Raising a lower bound a few Pauli strings at a time: the π electrons of sulfur trioxide

Sulfur trioxide (O₃S, SMILES O=S(=O)=O, with its heavy atoms numbered from the left). Bond lengths in Å: O1–S, S–O3, S–O4 1.42. We keep 6 electrons in 4 delocalized RHF/6-31G* orbitals, named by their main parts, and freeze the other 34. Filled in the mean field: 1 = p(O1) + p(S) + p(O3) + p(O4), 2 = p(O3) − p(O4), 3 = p(O1) − p(O3) − p(O4). Empty: 4 = p(O1) − p(S) + p(O3) + p(O4).

With 3 up and 3 down electrons there are 16 determinants, which fit in 4 qubits. Qubits 1 and 2 say which orbital has no up electron, as 00, 10, 01 or 11 for orbitals 1 to 4, and qubits 3 and 4 say which has no down electron. In Pauli strings, with rounded coefficients in millihartree and without its constant or any very small terms, H is defined as the average of this sum and its image under the exchange of qubits 1 ↔ 3 and 2 ↔ 4:
262 Z1 + 262 Z2 − 29 X1X2 + 29 Y1Y2 − 125 Z1Z2 + 50 X1X3 − 40 X1Z3 + 22 Z1Z3 − 89 X1X4 + 40 X1Z4 + 48 Z1X4 − 41 Z1Z4 + 50 X2X4 − 48 X2Z4 + 22 Z2Z4 − 48 X1X2X3 + 14 X1Z2X3 + 40 X1Z2Z3 − 48 Y1Y2X3 + 48 Z1X2Z3 + 40 X1X2X4 − 40 X1Z2Z4 + 40 Y1Y2X4 + 14 Z1X2X4 − 48 Z1X2Z4 + 41 X1X2X3X4 − 48 X1X2X3Z4 + 3 Y1Y2X3X4 − 40 X1X2Z3X4 + 29 X1X2Z3Z4 + 50 X1Z2X3Z4 − 48 Y1Y2X3Z4 + 89 X1Z2Z3X4 + 41 Y1Y2Y3Y4 − 40 Y1Y2Z3X4 − 29 Y1Y2Z3Z4 + 50 Z1X2Z3X4 + 11 Z1Z2Z3Z4

E₀ is the lowest eigenvalue of this H. Its energy is linear in the moments, the expectation values of Pauli strings. As H is real, we can take the state to be real, so that strings with an odd number of Y's have moment zero. We also average the state over the exchange, so that a string and its image have the same moment. Minimizing ⟨H⟩ over all values of the moments that meet a chosen set of necessary conditions is a semidefinite program, and gives a lower bound (the moment or sum-of-squares hierarchy, or bootstrap).

The conditions that we impose are:
- Box bounds: every moment is within ±1.
- The square O†O has ⟨O†O⟩ ≥ 0 for every real combination O of the operators in a chosen basis, so that their moment matrix ⟨A†B⟩ is positive semidefinite. The basis can hold 1 and any string, times i if it has an odd number of Y's. Products follow from X² = Y² = Z² = 1, XY = iZ, YZ = iX and ZX = iY. A moment enters the program when it first appears in H or in a condition, so a larger basis can bring new unknowns. So we test a candidate on the known part of its matrix, leaving out the operators whose products with it are new moments.

This H is small enough to diagonalize, so we do that first. To make a trial state, we take the main kets of the exact lowest state, and optimize and round their amplitudes. This trial state, which we don't normalize, gives an upper bound. Its kets give the qubits in order, with Z = 1 on 0 and Z = −1 on 1.
ψ = 200|1111⟩ − 18|1010⟩ − 18|0101⟩ − 11|0000⟩ − 5|1100⟩ − 5|0011⟩
Its energy is U ≈ −654.436, and its correlation energy, counted from its first ket, is 19.4. By the gap we mean U minus the lower bound, and by a gain or loss a rise or fall of the lower bound. We also use E₀ to judge our progress and decide when to stop.

We start with these operators in the basis:
Basis: 1
The bound is then −2056.

At each step we look for single operators or small groups that would rule out the current minimizer, and shortlist them, mainly by cheap estimates that use ψ. We try each candidate by solving again, and keep the one that raises the bound most per operator. Those that we show or work through are picked afterwards: the winner, and a sample that favours large gains and violations. Choices are made before rounding, and ties or very near ties are broken arbitrarily. Gains, losses and computed bounds follow from the rounded gaps, so a very small gain or loss shows as zero. Moments, matrix entries, weights and other diagnostics are each rounded from unrounded values, so they can disagree in the last digits, or show as zero when small. Numbers are computed in floating point unless they are called proved. Proved bounds are rounded outwards, and the windows between them come from the printed numbers, as do percentages. By the minimizer we mean the optimal moments, taken near their analytic centre if they aren't unique.

The dual solution is a certificate: it writes ⟨H⟩ as the bound plus nonnegative terms, such as weighted squares. A term's slack is its value in ψ, so the slacks add up to the gap and show where the bound, or ψ, falls short. In a tight certificate, an operator's square can therefore have a large weight only if the operator nearly annihilates ψ. A certificate's split into squares isn't unique, so squares that we quote in different places can come from different splits.

Step 1. The gap is 1402. We try 23 candidates, and show 7.
Terms with most slack, taking at most one from each block: 89(1 − ⟨X1X4⟩) has 88; 89(1 + ⟨X1Z2Z3X4⟩) has 88.
The off-diagonal moments that lower the minimizer's energy most, relative to ψ, are ⟨X1X4⟩ = 1 (0.01 in ψ; coefficient −89 in ⟨H⟩, counting every term with this moment), ⟨X1Z2Z3X4⟩ = −1 (−0.01 in ψ; coefficient 89 in ⟨H⟩), ⟨Z1X4⟩ = −1 (0.00 in ψ; coefficient 48 in ⟨H⟩) and ⟨X2Z4⟩ = 1 (0.00 in ψ; coefficient −48 in ⟨H⟩).
Gains from some candidates: X1X2, X1Z3 and X2X4 → 138; Z1Z2, X1X2X3 and X1X2X4 → 176; Z1Z2, Z1X3Z4 and Z1Z3X4 → 176; Z3Z4, X1Z2Z4 and Z1X2Z4 → 176; Y1Y2X3, X1Z2Z4 and Z1X2Z4 → 154; Y1Y2X3, X1Z2X3Z4 and Z1X2X3Z4 → 154; Z1X3Z4, Z1Z3X4 and Z2Z3X4 → 153.
A larger group can help where its members can't. So when progress is slow, we may also add many of a block's operators at once, and repeatedly drop those that the certificate needs least. Of the groups along the way that are small enough for one step (never over 14) and keep over 15% of the gain that the pruning starts with, we take the one that gains most per operator. Blocks that lack fewer than four operators are left out. A dash means that the operators added gain too little to be worth pruning, or that pruning left no such group. The pruning starts from only 40 of the missing operators.
missing operators | gain from all | group left by pruning | its gain | per operator
255 | 1402 | X2X4, X3X4, X1Z2Z3, Y1Y2X3, X1Z2Z4, Z1X2X4, Z1X2Z4 | 500 | 71
We keep X2X4, X3X4, X1Z2Z3, Y1Y2X3, X1Z2Z4, Z1X2X4 and Z1X2Z4.

In tables, O combines the new operators, and perhaps some already in the basis, so that its square has a negative average at the minimizer.

Steps 2 to 6, showing only what we keep:
step | gap | add | O | ⟨O†O⟩ | in ψ | gain
2 | 902 | iX3Y4 | X3X4 − 0.9 iX3Y4 + 0.9 Z1X2X4 | −1.9 | 0.85 | 161
3 | 741 | X1 | X1 − X1Z2Z3 + X1Z2Z4 | −3.0 | 1.1 | 129
4 | 612 | iX1Y2 | iX1Y2 + X1Z2Z3 − X1Z2Z4 | −2.9 | 1.1 | 119
5 | 493 | X1X3 | X1X3 + 0.9 X2X4 + 0.9 | −2.1 | 1.9 | 78
6 | 415 | Z2 | Z2 + 0.9 X1X3 + 0.9 | −2.1 | 0.93 | 73

Step 7. The gap is 342. We try 50 candidates, and show 7.
(a) The minimizer has ⟨Z1X2Z3⟩ = −1 (0.00 in ψ; coefficient 48 in ⟨H⟩) and ⟨X1Z2X3⟩ = 0.94 (0.19 in ψ; coefficient 14 in ⟨H⟩). For O = Z2 − 0.7 X1X3 + 0.7 iZ1Y2Z3,
⟨O†O⟩ = 1.98 − 1.4⟨X1Z2X3⟩ + 1.4⟨Z1X2Z3⟩ = 1.98 − 1.32 − 1.40 = −0.74, against 1.7 in ψ.
Adding iZ1Y2Z3 would bring in 4 new moments, and constrain ⟨Z1X2Z3⟩, whose box-bound term has slack 48. It gains 35.
(b) The minimizer has ⟨Z1Z3⟩ = −1 (1.00 in ψ) and ⟨Z1⟩ = −0.99. For O = X2X4 + Z1X2X4 + Z1X2Z3X4,
⟨O†O⟩ = 3 + 4⟨Z1⟩ + 2⟨Z1Z3⟩ = 3.00 − 3.96 − 2.00 = −2.96, against 1.1 in ψ.
Adding Z1X2Z3X4 would bring in the new moment ⟨Y1X2Y3X4⟩, and constrain ⟨Z1Z3⟩ and ⟨Z1X2Z3X4⟩, whose box-bound terms have slack 44 + 42 = 86. It gains 81.
Gains from other candidates: iY1Z3 → 57; Y1Y2Z3 → 44; iZ1X2Y3 → 40; Z2Z3Z4 → 31; iX1Z2Y3X4 → 70.
We keep Z1X2Z3X4. To see why Z1X2Z3X4 and Z1X2X4 go together, note that Z1X2Z3X4|1111⟩ = −Z1X2X4|1111⟩. So this ket of ψ is annihilated by Z1X2Z3X4 + Z1X2X4. Its square averages to 0.046 in ψ, against 1.0 for Z1X2Z3X4 alone. The new certificate has Z1X2Z3X4 in the square of Z1X2X4 + 0.95 Z1X2Z3X4 − 0.89 iX3Y4 + 1 + …, with weight 26, and its cross terms with Z1X2Z3X4 supply all of the coefficient 50 of ⟨Z1X2Z3X4⟩ in ⟨H⟩.

Step 8. The gap is 260.8. We try 50 candidates, and show 12.
(a) The minimizer has ⟨Y1Y2Y3Y4⟩ = −1 (−0.09 in ψ; coefficient 41 in ⟨H⟩) and ⟨Z2⟩ = −0.90. For O = iX3Y4 − 0.7 X3X4 − 0.7 Y1Y2Z3,
⟨O†O⟩ = 1.98 + 1.4⟨Z2⟩ + 1.4⟨Y1Y2Y3Y4⟩ = 1.98 − 1.26 − 1.40 = −0.68, against 0.49 in ψ.
Adding Y1Y2Z3 would bring in 5 new moments, and constrain ⟨Y1Y2Y3Y4⟩, whose box-bound term has slack 37. It gains 31.6.
(b) The minimizer has ⟨Z1X2Z3⟩ = −1 (0.00 in ψ; coefficient 48 in ⟨H⟩), ⟨Y1Y2X3X4⟩ = −1 (0.12 in ψ; coefficient 3 in ⟨H⟩), ⟨Z1Z4⟩ = 0.88 and ⟨X1X2X3⟩ = 0.33. For O = Y1Y2 + 0.9 X1Z2Z3 + 0.7 X3X4 − 0.6 X1,
⟨O†O⟩ = 2.66 + 1.8⟨Z1X2Z3⟩ + 1.4⟨Y1Y2X3X4⟩ − 1.08⟨Z1Z4⟩ − 0.84⟨X1X2X3⟩ = 2.66 − 1.80 − 1.40 − 0.95 − 0.28 = −1.77, against 1.8 in ψ.
Adding Y1Y2 would constrain ⟨Z1X2Z3⟩ and ⟨Y1Y2X3X4⟩, whose box-bound terms have slack 48 + 3 = 51. It gains 64.6.
Gains from other candidates: Z1Z2 and Y1Y2Z3Z4 → 114.3; iY1Z3 → 35.2; Y1Y4 → 19.8; Z3Z4 → 61.1; iX1Z2Y3 → 41.9; Z1X2Z3 → 57.4; iY1X3Z4 → 13.0; X1Z2X3Z4 → 51.1; iY1X2X3X4 → 28.5; Y1Y2Y3Y4 → 57.4.
We keep Y1Y2. Note that Y1Y2|1111⟩ = −iX1Y2|1111⟩. So this ket of ψ is annihilated by Y1Y2 + iX1Y2. Its square averages to 0.046 in ψ, against 1.0 for Y1Y2 alone. The new certificate has Y1Y2 in the square of iX1Y2 + 0.97 Y1Y2 − 0.47 X1Z2Z4 + 0.46 X1Z2Z3 + …, with weight 53, and its cross terms with Y1Y2 supply all of the coefficient 48 of ⟨Z1X2Z3⟩ in ⟨H⟩.

Step 9. The gap is 196.2. We try 50 candidates, and show 9.
Terms with most slack: the square of iX3Y4 − 0.99 X3X4 − 0.93 Y1Y2X3 + 0.99 + … with weight 31 has 63; 41(1 + ⟨Y1Y2Y3Y4⟩) has 37; 29(1 + ⟨X1X2Z3Z4⟩) has 28.
Off the diagonal, the energy is lowered most by ⟨X1Z2X3Z4⟩ = −0.99 (−0.17 in ψ; coefficient 50 in ⟨H⟩), ⟨Y1Y2Y3Y4⟩ = −1 (−0.09 in ψ; coefficient 41 in ⟨H⟩) and ⟨X1X3⟩ = −0.74 (−0.17 in ψ; coefficient 50 in ⟨H⟩).
The minimizer has ⟨X1Z2X3Z4⟩ = −0.99 (−0.17 in ψ; coefficient 50 in ⟨H⟩) and ⟨Z1⟩ = −0.97. For O = Z1X2Z4 + 0.7 X2Z4 + 0.7 Y1Y2X3,
⟨O†O⟩ = 1.98 + 1.4⟨Z1⟩ + 1.4⟨X1Z2X3Z4⟩ = 1.98 − 1.36 − 1.39 = −0.77, against 0.38 in ψ.
Adding X2Z4 gains 28.5.
Other candidates:
add | O | ⟨O†O⟩ | in ψ | gain
Z1Z2 | Z1Z2 + X3X4 + 0.6 Z2 − 0.6 iX3Y4 | −1.4 | 0.34 | 63.4
iY1Z3 | iY1Z3 − X1Z2Z4 + 0.9 X1Z2Z3 | −2.3 | 1.3 | 42.6
iY1Z4 | iY1Z4 − X1Z2Z3 + 0.9 X1Z2Z4 | −2.3 | 1.3 | 25.5
Y3Y4 | Y1Y2 + 0.7 iX1Y2 + 0.7 Y3Y4 | −0.78 | 0.49 | 44.9
Z1Z2Z4 | iX3Y4 − 0.7 X3X4 + 0.7 Z1Z2Z4 | −0.67 | 0.55 | 31.5
Z1Y3Y4 | iX1Y2 + 0.7 Y1Y2 − 0.7 Z1Y3Y4 | −0.78 | 0.49 | 30.1
Z2Z3Z4 | iX1Y2 + 0.7 Y1Y2 + 0.7 Z2Z3Z4 | −0.78 | 0.55 | 39.4
Y1Y2Y3Y4 | Y1Y2Y3Y4 + 0.8 Z1X2Z3X4 + 0.8 | −1.4 | 1.7 | 66.8
We keep Y1Y2Y3Y4.

Step 10. The gap is 129.4. We try 50 candidates, and show 8.
Off the diagonal, the energy is lowered most by ⟨X1X2Z3Z4⟩ = −1 (−0.05 in ψ; coefficient 29 in ⟨H⟩), ⟨X1X3⟩ = −0.69 (−0.17 in ψ; coefficient 50 in ⟨H⟩), ⟨X1X2X3⟩ = 0.35 (0.00 in ψ; coefficient −48 in ⟨H⟩) and ⟨X2Z4⟩ = 0.34 (0.00 in ψ; coefficient −48 in ⟨H⟩).
The minimizer has ⟨Z1Z2Z3Z4⟩ = −1 (1.00 in ψ) and ⟨Z1Z2⟩ = 0.82. For O = iY1Z3 − X1Z2Z4 + 0.9 X1Z2Z3,
⟨O†O⟩ = 2.81 + 2⟨Z1Z2Z3Z4⟩ − 3.6⟨Z1Z2⟩ = 2.81 − 2.00 − 2.95 = −2.14, against 1.3 in ψ.
Adding iY1Z3 would bring in the new moments ⟨Y1Y4⟩ and ⟨Y1X2Y3⟩. It gains 37.1.
Other candidates:
add | O | ⟨O†O⟩ | in ψ | gain
Z1 | Z1 + 0.7 X1X3 + 1.2 | −0.49 | 0.31 | 19.2
Z1Z2 | Z1Z2 + X3X4 − 0.6 iX3Y4 + 0.5 Z2 | −1.2 | 0.42 | 58.7
Z1Z2, Z3Z4 | Z1Z2 + Z3Z4 − 0.9 | −2.2 | 1.3 | 81.6
iY1Z4 | iY1Z4 − X1Z2Z3 + 0.9 X1Z2Z4 | −2.2 | 1.3 | 22.0
iY2X3 | Z1X2X4 − 0.7 iY2X3 + 0.7 Z1X2Z3X4 | −0.74 | 0.55 | 27.0
iY1Z2X3X4 | X1 − 0.8 iY1Z2X3X4 − 0.6 X1Z2Z3 | −0.44 | 0.77 | 23.4
Z1Y2Z3Y4 | X2X4 − 0.9 Z1Y2Z3Y4 − 0.8 Z1X2Z3X4 | −1.2 | 1.2 | 8.4
We keep Z1Z2. Note that Z1Z2|1111⟩ = |1111⟩. So this ket of ψ is annihilated by Z1Z2 − 1. Its square averages to 0.063 in ψ, against 1.0 for Z1Z2 alone. The new certificate has Z1Z2 in the square of Z1Z2 − 0.93 X1Z2Z3 + 0.89 X1Z2Z4 + 0.44 X3X4 − 0.57 + …, with weight 33, and its cross terms with Z1Z2 supply all of the coefficient 29 of ⟨X1X2Z3Z4⟩ in ⟨H⟩.

Step 11. The gap is 70.7. We try 50 candidates, and show 6.
Terms with most slack: the square of X3X4 − 0.97 iX3Y4 − 0.68 X2X4 − 0.79 + … with weight 44 has 26; 11(1 + ⟨Z1Z2Z3Z4⟩) has 22.
Off the diagonal, the energy is lowered most by ⟨X2Z4⟩ = 0.42 (0.00 in ψ; coefficient −48 in ⟨H⟩), ⟨X1Z2X3Z4⟩ = −0.45 (−0.17 in ψ; coefficient 50 in ⟨H⟩), ⟨X1X2Z3X4⟩ = 0.26 (0.00 in ψ; coefficient −40 in ⟨H⟩) and ⟨Z1X2Z3⟩ = −0.19 (0.00 in ψ; coefficient 48 in ⟨H⟩).
add | O | ⟨O†O⟩ | in ψ | gain
X3 | X1Z2Z3 − 0.9 X1Z2Z4 + 0.7 Y1Y2 − 0.6 X1 − 0.6 X3 + 0.6 iX1Y2 | −0.31 | 0.43 | 9.5
iY1Z4 | iY1Z4 − X1Z2Z3 + 0.9 X1 | −2.1 | 1.3 | 21.0
Z3Z4 | Z1Z2 + Z3Z4 − 0.9 | −1.9 | 1.3 | 22.9
X1Z3Z4 | X1 − X1Z2Z3 + X1Z2Z4 − X1Z3Z4 | −0.66 | 0.25 | 4.0
iX1X2Y3Z4 | Y1Y2X3 + 0.9 iX1X2Y3Z4 + 0.5 Z1Z2 − 0.5 | −0.22 | 3.6 | 4.6
Z1Z2Z3Z4 | Z1Z2Z3Z4 − 0.9 Z1Z2 + 1 | −1.9 | 1.3 | 16.8
We keep Z3Z4.

Step 12. The gap is 47.8. We try 51 candidates, and show 11.
Terms with most slack: the square of X3X4 − 0.98 iX3Y4 − 0.65 X2X4 − 0.75 + … with weight 47 has 24.
(a) The minimizer has ⟨X1X2X3⟩ = 0.26 (0.00 in ψ; coefficient −48 in ⟨H⟩), ⟨Y1Y2X3Z4⟩ = 0.22 (0.00 in ψ; coefficient −48 in ⟨H⟩), ⟨Y1Y2X3⟩ = 0.16 (0.00 in ψ; coefficient −48 in ⟨H⟩), ⟨Z2⟩ = −0.90, ⟨Z1Z2⟩ = 0.76 and ⟨X1X2X3Z4⟩ = −0.01. For O = iZ2X3Y4 + 0.9 iX3Y4 + 0.8 X1Z2Z3 − 0.7 X1Z2Z4,
⟨O†O⟩ = 2.94 + 1.8⟨Z2⟩ − 1.6⟨Y1Y2X3⟩ − 1.4⟨X1X2X3⟩ − 1.44⟨Y1Y2X3Z4⟩ − 1.26⟨X1X2X3Z4⟩ − 1.12⟨Z1Z2⟩ = 2.94 (diagonal) − 3.40 (cross terms) = −0.46, against 0.10 in ψ.
Adding iZ2X3Y4 would bring in the new moments ⟨Y1X2Y4⟩, ⟨X1Y2Y3X4⟩ and ⟨Y1Z2Z3Y4⟩. It gains 12.2.
(b) The minimizer has ⟨Z2Z4⟩ = 0.50 (1.00 in ψ) and ⟨Z2⟩ = −0.902. For O = Z2 + 0.6 Z2Z4 + 0.6,
⟨O†O⟩ = 1.72 + 2.4⟨Z2⟩ + 0.72⟨Z2Z4⟩ = 1.720 − 2.165 + 0.360 = −0.085, against 0.094 in ψ.
Adding Z2Z4 would bring in the new moments ⟨Y2Y4⟩ and ⟨Z1Y2Y4⟩. It gains 3.5.
Gains from other candidates: iY1 → 5.5; X3 → 10.0; X1Z3 → 11.8; Z1X2X3 → 5.2; iY1Z2Z4 → 3.4; iY1X3X4 and iY1Z2X3X4 → 10.1; X1Y2X3Y4 → 3.2; iY1X2X3X4 → 11.4; iY1Y2X3Y4 → 7.7.
We keep iZ2X3Y4. Note that iZ2X3Y4|1111⟩ = −iX3Y4|1111⟩. So this ket of ψ is annihilated by iZ2X3Y4 + iX3Y4. Its square averages to 0.046 in ψ, against 1.0 for iZ2X3Y4 alone. The new certificate has iZ2X3Y4 in the square of iX3Y4 + 0.96 X1Z2Z3 − 0.77 Z1X2X4 + 0.71 iZ2X3Y4 + …, with weight 32, and its cross terms with iZ2X3Y4 supply −44 of the coefficient −48 of ⟨Y1Y2X3⟩ in ⟨H⟩.

Step 13. The gap is 35.6. We try 51 candidates, and show 11.
Terms with most slack: the square of X3X4 − 0.99 iX3Y4 − 0.73 X2X4 + 0.57 Z1X2Z3X4 + … with weight 37 has 18.
(a) The minimizer has ⟨Z1X2X4⟩ = 0.346 (0.19 in ψ; coefficient 14 in ⟨H⟩) and ⟨Z1Z4⟩ = 0.956. For O = X1 − 0.9 X1Z2Z3 − 0.3 X1X2Z3X4,
⟨O†O⟩ = 1.9 − 1.8⟨Z1Z4⟩ − 0.6⟨Z1X2X4⟩ = 1.900 − 1.721 − 0.208 = −0.029, against 0.050 in ψ.
Adding X1X2Z3X4 would bring in 5 new moments. It gains 4.2.
(b) The minimizer has ⟨X2X4⟩ = −0.293 (−0.17 in ψ; coefficient 50 in ⟨H⟩), ⟨X1Z3⟩ = 0.101 (0.00 in ψ; coefficient −40 in ⟨H⟩), ⟨X1X2Z3X4⟩ = 0.26 (0.00 in ψ; coefficient −40 in ⟨H⟩) and ⟨X1Z2⟩ = 0.009. For O = X1Z2Z3 − 0.9 X1 + 0.3 iX1Y2Z3X4 − 0.2 Z2,
⟨O†O⟩ = 1.94 − 1.8⟨Z1Z4⟩ + 0.6⟨X2X4⟩ − 0.4⟨X1Z3⟩ + 0.36⟨X1Z2⟩ − 0.12⟨X1X2Z3X4⟩ = 1.940 − 1.721 − 0.176 − 0.040 + 0.003 − 0.031 = −0.025, against 0.10 in ψ.
Adding iX1Y2Z3X4 would bring in the new moments ⟨Z1X2⟩, ⟨X1Y2Y3⟩ and ⟨X1Y2Y3Z4⟩. It gains 3.7.
Gains from other candidates: X3 → 6.3; X2Z4 → 7.6; iY1Z2X3, iZ1Y2X4 and X1Z2X3Z4 → 21.3; iX1Y3Z4, X1Z2X3Z4 and Z1Y2Z3Y4 → 19.3; X2Z3X4 → 8.4; X1X2X3X4 → 7.0; iX1Y2X3Z4 → 4.0; iY1X2X3X4 → 10.0; iY1Y2X3Y4 → 11.7.
We keep iY1Y2X3Y4. Note that iY1Y2X3Y4|1111⟩ = −Y1Y2Y3Y4|1111⟩. So this ket of ψ is annihilated by iY1Y2X3Y4 + Y1Y2Y3Y4. Its square averages to 0.046 in ψ, against 1.0 for iY1Y2X3Y4 alone. The new certificate has iY1Y2X3Y4 in the square of iY1Y2X3Y4 + 0.86 Y1Y2Y3Y4 − 0.72 Z1X2X4 + 0.98 + …, with weight 15, and its cross terms with iY1Y2X3Y4 supply 21 of the coefficient 50 of ⟨X1Z2X3Z4⟩ in ⟨H⟩.

Step 14. The gap is 23.88. We try 50 candidates, and show 12.
Terms with most slack: the square of iX3Y4 − 0.8 X3X4 + 0.55 X2X4 + 1.02 + … with weight 48 has 13.
(a) The minimizer has ⟨X1X3⟩ = −0.41 (−0.17 in ψ; coefficient 50 in ⟨H⟩), ⟨X1X2X3X4⟩ = −0.23 (−0.09 in ψ; coefficient 41 in ⟨H⟩), ⟨X2X4⟩ = −0.23 and ⟨Z1Z2Z4⟩ = −0.913. For O = X1X3 − 0.9 iX1Z2Y3Z4 + 0.3 X2X4 + 0.5,
⟨O†O⟩ = 2.15 + 1.8⟨Z1Z2Z4⟩ + 0.6⟨X1X2X3X4⟩ + ⟨X1X3⟩ + 0.3⟨X2X4⟩ = 2.150 − 1.643 − 0.138 − 0.410 − 0.069 = −0.110, against 0.12 in ψ.
Adding iX1Z2Y3Z4 would bring in the new moments ⟨Y1Z2Y3⟩ and ⟨Z1X2Z3Z4⟩. It gains 9.02.
(b) The minimizer has ⟨Z1X2Z3X4⟩ = −0.334 (−0.17 in ψ; coefficient 50 in ⟨H⟩) and ⟨Z1Z4⟩ = 0.952. For O = X1Z2Z3 − 0.9 X1 + 0.33 Y1Y2X4,
⟨O†O⟩ = 1.9189 − 1.8⟨Z1Z4⟩ + 0.66⟨Z1X2Z3X4⟩ = 1.9189 − 1.7136 − 0.2204 = −0.0151, against 0.070 in ψ.
Adding Y1Y2X4 would bring in the new moment ⟨X2⟩. It gains 2.63.
Gains from other candidates: Y1Y3 → 2.26; X1Z2X3 → 7.84; iX1Z2Y3 → 7.77; iZ1Y2X4 → 5.01; Z1Z2Z4 → 2.02; X1X2X3X4 → 6.95; iX1Y2X3X4 → 3.59; iY1X2X3X4 → 7.72; Y1Z2Y3Z4 → 6.50; iZ1X2Z3Y4 → 1.77.
We keep iX1Z2Y3Z4.

Step 15. The gap is 14.86. We try 50 candidates, and show 9.
Terms with most slack: the square of iX3Y4 + 0.76 X1Z2Z3 − 0.71 X3X4 + 1.31 + … with weight 34 has 6.2.
The minimizer has ⟨Z1X2X4⟩ = 0.33 (0.19 in ψ; coefficient 14 in ⟨H⟩), ⟨Y1Z2Y3⟩ = −0.30 (−0.19 in ψ; coefficient 0 in ⟨H⟩), ⟨Z1Z4⟩ = 0.939 and ⟨Y1Y2Y3Y4⟩ = 0.00. For O = X1Y2Y3X4 + Y1Y2Y3Y4 − 0.3 Z1X2X4 + 0.3 iX1Z2Y3Z4,
⟨O†O⟩ = 2.18 − 2⟨Z1Z4⟩ + 0.6⟨Y1Z2Y3⟩ − 0.6⟨Z1X2X4⟩ − 0.18⟨Y1Y2Y3Y4⟩ = 2.180 − 1.878 − 0.180 − 0.198 + 0.000 = −0.076, against 0.041 in ψ.
Adding X1Y2Y3X4 would bring in the new moment ⟨Z1Z2Z3⟩. It gains 6.18.
Gains from other candidates: Z3 → 3.04; Z1Z3 → 5.52; iZ1X2Y4 → 2.78; X1Y2X3Y4 → 3.39; Y1X2X3Y4 → 5.17; Z1X2X3Z4 → 5.54; iZ1Y2X3Z4 → 2.93; Z1Y2Y3Z4 → 3.49.
We keep X1Y2Y3X4. The new certificate has X1Y2Y3X4 in the square of Z2 − 0.9 iX3Y4 + 0.62 X1Y2Y3X4 − 0.49 iZ2X3Y4 + 0.84 + …, with weight 30, and its cross terms with X1Y2Y3X4 supply 18 of the coefficient 29 of ⟨X1X2Z3Z4⟩ in ⟨H⟩.

Step 16. The gap is 8.68. We try 50 candidates, and show 9.
add | O | ⟨O†O⟩ | in ψ | gain
Z3 | Z3 + 0.6 Z3Z4 + 0.6 X1Z2Z3 − 0.5 X1 − 0.4 Z2 − 0.3 X2X4 | −0.15 | 0.053 | 1.56
iX1Y3 | iX1Y3 − iY1Y2X3Y4 − 0.9 X1X3 − 0.9 Y1Y2Y3Y4 − 0.3 Z3Z4 + 0.3 Z1X2X4 | −0.19 | 0.016 | 0.95
Z2Z3 | X1 + Z2Z3 − Z3Z4 − X1Z2Z4 | −0.24 | 0.010 | 1.14
iX2Y4 | X2X4 − iX2Y4 − 0.8 X3X4 + 0.8 iX3Y4 + 0.3 Z3Z4 | −0.14 | 0.048 | 3.88
iY2X4 | X2X4 − 0.8 iY2X4 − 0.5 Z3Z4 + 0.3 X1X3 + 0.8 | −0.050 | 0.030 | 3.78
iZ1X2Y3 | iX3Y4 − 0.6 iX1Y2 − 0.5 Y1Y2 − 0.5 X3X4 + 0.5 iZ2X3Y4 + 0.3 iZ1X2Y3 | −0.051 | 0.0035 | 3.13
iZ1X2Y4 | iZ1X2Y4 + 0.9 Z2 − 0.9 Z1X2X4 + 0.3 X2X4 + 1.2 | −0.17 | 0.042 | 2.13
Z1X2X3Z4 | iX3Y4 − 0.8 iX1Y2 − 0.8 Y1Y2 + 0.8 iZ2X3Y4 − 0.4 Z1X2X3Z4 | −0.095 | 0.022 | 4.18
iZ1X2Y3Z4 | iX3Y4 − 0.6 iX1Y2 − 0.5 Y1Y2 + 0.5 iZ2X3Y4 − 0.4 X3X4 − 0.4 iZ1X2Y3Z4 | −0.074 | 0.021 | 3.36
We keep Z1X2X3Z4. The new certificate has Z1X2X3Z4 in the square of iX3Y4 − 0.62 X3X4 − 0.45 iX1Y2 − 0.37 Y1Y2 − 0.25 Z1X2X3Z4 + …, with weight 56, and its cross terms with Z1X2X3Z4 supply 10 of the coefficient 50 of ⟨X1Z2X3Z4⟩ in ⟨H⟩.

Step 17. The gap is 4.50. We try 50 candidates, and show 10.
add | O | ⟨O†O⟩ | in ψ | gain
X1Z4 | Z2 + X1Z4 + X1Z2Z4 + 1 | −0.21 | 0.092 | 1.34
Z2Z3 | Z2Z3 + 0.9 X1 − 0.6 Z3Z4 + 0.4 Z2 − 0.4 X1Z2Z3 − 0.4 X1Z2Z4 | −0.10 | 0.037 | 1.54
iX2Y4 | iX2Y4 + 0.7 Z1Z2 − 0.7 X2X4 − 0.4 X1X3 − 0.4 Z1X2Z3X4 − 0.9 | −0.11 | 0.029 | 2.29
iY1Z2X3 | Z1Z2 + iY1Z2X3 − X1Y2Y3X4 + 0.8 iY1Y2X3Y4 + 0.7 Z2 + 0.6 X1X3 | −0.090 | 0.019 | 1.51
X1Z3X4, X1Z2Z3X4 | Z2 + 0.9 X1Z3X4 + 0.9 X1Z2Z3X4 − 0.4 Z3Z4 − 0.2 Z1X2X4 + 1.3 | −0.095 | 0.047 | 1.66
iY2Z3X4 | iY2Z3X4 − X1Y2Y3X4 + 0.8 X2X4 − 0.8 Y1Y2Y3Y4 − 0.2 Z2 − 0.2 iX1Z2Y3Z4 | −0.014 | 0.015 | 1.47
Z2Z3Z4 | Z2 − Z3Z4 − 0.9 Z2Z3Z4 − 0.3 Z1X2X4 + 1.1 | −0.13 | 0.005 | 1.24
X1X2X3X4 | X1X2X3X4 + 0.8 X1Y2Y3X4 + 0.7 Z2 + 0.4 X2X4 + 0.3 X1X3 + 0.8 | −0.10 | 0.032 | 1.36
iX1Y2X3Z4 | iX1Y2 + iX1Y2X3Z4 + 0.9 Y1Y2 − 0.9 Y1Y2X3 + 0.6 X1Z2Z3 − 0.6 X1Z2Z4 | −0.12 | 0.13 | 2.86
iZ1Y2Z3X4 | iZ1Y2Z3X4 + 0.7 Z3Z4 − 0.7 Z1X2Z3X4 − 0.5 X2X4 − 0.3 X1X3 − 0.9 | −0.11 | 0.008 | 1.16
We keep iX1Y2X3Z4. The new certificate has iX1Y2X3Z4 in the square of X1Z2Z4 − 0.95 iY1Y2X3Y4 + 0.81 Z1Z2 − 0.68 iX1Y2X3Z4 + …, with weight 21, and its cross terms with iX1Y2X3Z4 supply 28 of the coefficient 48 of ⟨Z1X4⟩ in ⟨H⟩.

Step 18. The gap is 1.641. We try 50 candidates, and show 8.
Terms with most slack: the square of iX3Y4 + 0.71 X1Z2Z3 + 0.69 iY1Y2X3Y4 − 0.69 X1Z2Z4 + … with weight 34 has 1.08.
add | O | ⟨O†O⟩ | in ψ | gain
X1Z3 | iZ2X3Y4 + 0.9 X1Z3 + 0.9 iX3Y4 + 0.9 X1Z2Z3 + 0.6 Y1Y2 + 0.5 iX1Y2 | −0.018 | 0.047 | 0.487
Z2Z3 | Z2Z3 + 0.9 Z2 − 0.8 X1Y2Y3X4 + 0.76 iY1Y2X3Y4 − 0.3 iX1Z2Y3Z4 | −0.021 | 0.0091 | 0.300
Z2X3X4 | Z2X3X4 + 0.9 iX1Y2 + 0.8 Y1Y2 − 0.5 iZ2X3Y4 + 0.4 X3X4 + 0.3 Z1X2X3Z4 | −0.029 | 0.0070 | 0.471
Z2Z3Z4 | Z2 − Z3Z4 − Z2Z3Z4 + 0.4 Z1X2Z3X4 + 1 | −0.071 | 0.0048 | 0.396
X1Y2Y3Z4 | iX1Y2X3Z4 + X1Y2Y3Z4 + 0.7 Z3Z4 + 0.2 Z1X2X4 − 0.2 Z1X2Z4 − 0.7 | −0.028 | 0.031 | 0.640
X1Z2Z3Z4 | Z2 + Z1Z2 + 0.7 X1Z2Z4 + 0.7 X1Z2Z3Z4 − 0.2 X1X3 + 0.1 Y1Y2Y3Y4 | −0.028 | 0.026 | 0.453
iY1X2X3Z4 | X2X4 + Z1X2X4 + 0.6 Y1Y2X3 − 0.6 iY1X2X3Z4 − 0.2 X1Y2Y3X4 + 0.1 X1X3 | −0.035 | 0.0052 | 0.459
Z1Z2Z3Z4 | Z1Z2 + Z3Z4 − Z1Z2Z3Z4 − 0.4 X1X3 − 0.4 X2X4 − 1.1 | −0.10 | 0.008 | 0.333
We keep X1Y2Y3Z4.

Step 19. The gap is 1.001. We try 51 candidates, and show 7.
Terms with most slack: the square of iX3Y4 + 0.85 iX1Y2X3Z4 − 0.78 X1Z2Z4 − 0.75 Z1Z2 + … with weight 22 has 0.64.
add | O | ⟨O†O⟩ | in ψ | gain
iY2 | X2X4 − Z1X2Z3X4 + 0.7 iY2 − 0.7 Z1X2Z4 − 0.1 iX1Y2X3Z4 | −0.025 | 0.011 | 0.167
iY2, iZ1Y2Z3 | iY2 + X2X4 − iZ1Y2Z3 − Z1X2Z3X4 | −0.19 | 0.010 | 0.387
Z4 | Z4 + Z3Z4 + 0.6 X1 − 0.6 X1Z2Z4 − 0.2 iX1Z2Y3Z4 − 0.1 X1Y2Y3X4 | −0.012 | 0.0048 | 0.138
iY2Z3 | X2X4 + Z1X2X4 − 0.7 iY2Z3 − 0.6 Z1X2Z4 − 0.2 X1Y2Y3X4 + 0.1 X1X3 | −0.026 | 0.013 | 0.213
iY1Z2X3 | iX1Y2X3Z4 + X1Y2Y3Z4 − 0.8 iY1Z2X3 − 0.8 iX1Z2Y3Z4 − 0.2 Z1X2Z4 − 0.2 Y1Y2Y3Y4 | −0.060 | 0.022 | 0.255
X1X3Z4 | X2X4 + 0.9 X1X3 + 0.9 Z1X2X4 + 0.75 X1X3Z4 − 0.32 iY1Y2X3Y4 | −0.0064 | 0.010 | 0.277
iY1Z2Y3Y4 | (no short one found with round coefficients and a sizeable violation) | – | – | 0.430
We keep iY1Z2Y3Y4.

With 25 operators added, the bound is −655.007 and the gap is 0.571. We stop here to keep the program small.

Putting every allowed operator into the basis would leave a gap of 0.011.

To see which of the first 18 choices still matter, we take each out of the final basis in turn:
operators | gain when added | loss if removed now
X2X4, X3X4, X1Z2Z3, Y1Y2X3, X1Z2Z4, Z1X2X4, Z1X2Z4 | 500 | 628
iX3Y4 | 161 | 36.6
X1 | 129 | 2.66
iX1Y2 | 119 | 54.0
X1X3 | 78 | 87.9
Z2 | 73 | 54.1
Z1X2Z3X4 | 81 | 48.2
Y1Y2 | 64.6 | 20.99
Y1Y2Y3Y4 | 66.8 | 6.98
Z1Z2 | 58.7 | 26.53
Z3Z4 | 22.9 | 28.83
iZ2X3Y4 | 12.2 | 16.13
iY1Y2X3Y4 | 11.7 | 4.64
iX1Z2Y3Z4 | 9.02 | 7.16
X1Y2Y3X4 | 6.18 | 3.57
Z1X2X3Z4 | 4.18 | 3.75
iX1Y2X3Z4 | 2.86 | 3.68
X1Y2Y3Z4 | 0.640 | 0.788

The sum-of-squares certificate for the conditions that we chose, rounded to rational numbers and verified in exact arithmetic, proves E₀ ≥ −655.008. These are some of its main squares:
weight | operator | slack
103 | iX3Y4 − 0.54 X3X4 + 0.47 iZ2X3Y4 + 0.41 + … | 0.10
46 | Z1X2X4 + 0.85 X2X4 + 0.51 X1X3 + 0.65 + … | 0.22
32 | Y1Y2Y3Y4 + 0.65 iY1Y2X3Y4 + 0.46 Z2 + 1.15 + … | 0.06
24 | Z2 + 0.97 X1Z2Z4 + 0.95 Z1Z2 − 0.85 Y1Y2 + … | 0.16
3.9 | Y1Y2 + 0.98 iX1Y2 + 0.64 iY1Y2X3Y4 + 0.64 X1Y2Y3Z4 + … | 0.02
0.93 | Z3Z4 + 0.89 iY1Y2X3Y4 − 0.84 X1Y2Y3X4 − 1.56 + … | 0.004

With the trial state, we have proved −655.008 ≤ E₀ ≤ −654.436, a window of 0.572, or 2.9% of ψ's correlation energy. Our earlier diagonalization gave E₀ ≈ −654.447, so the lower bound is off by 0.561 and the upper by 0.011.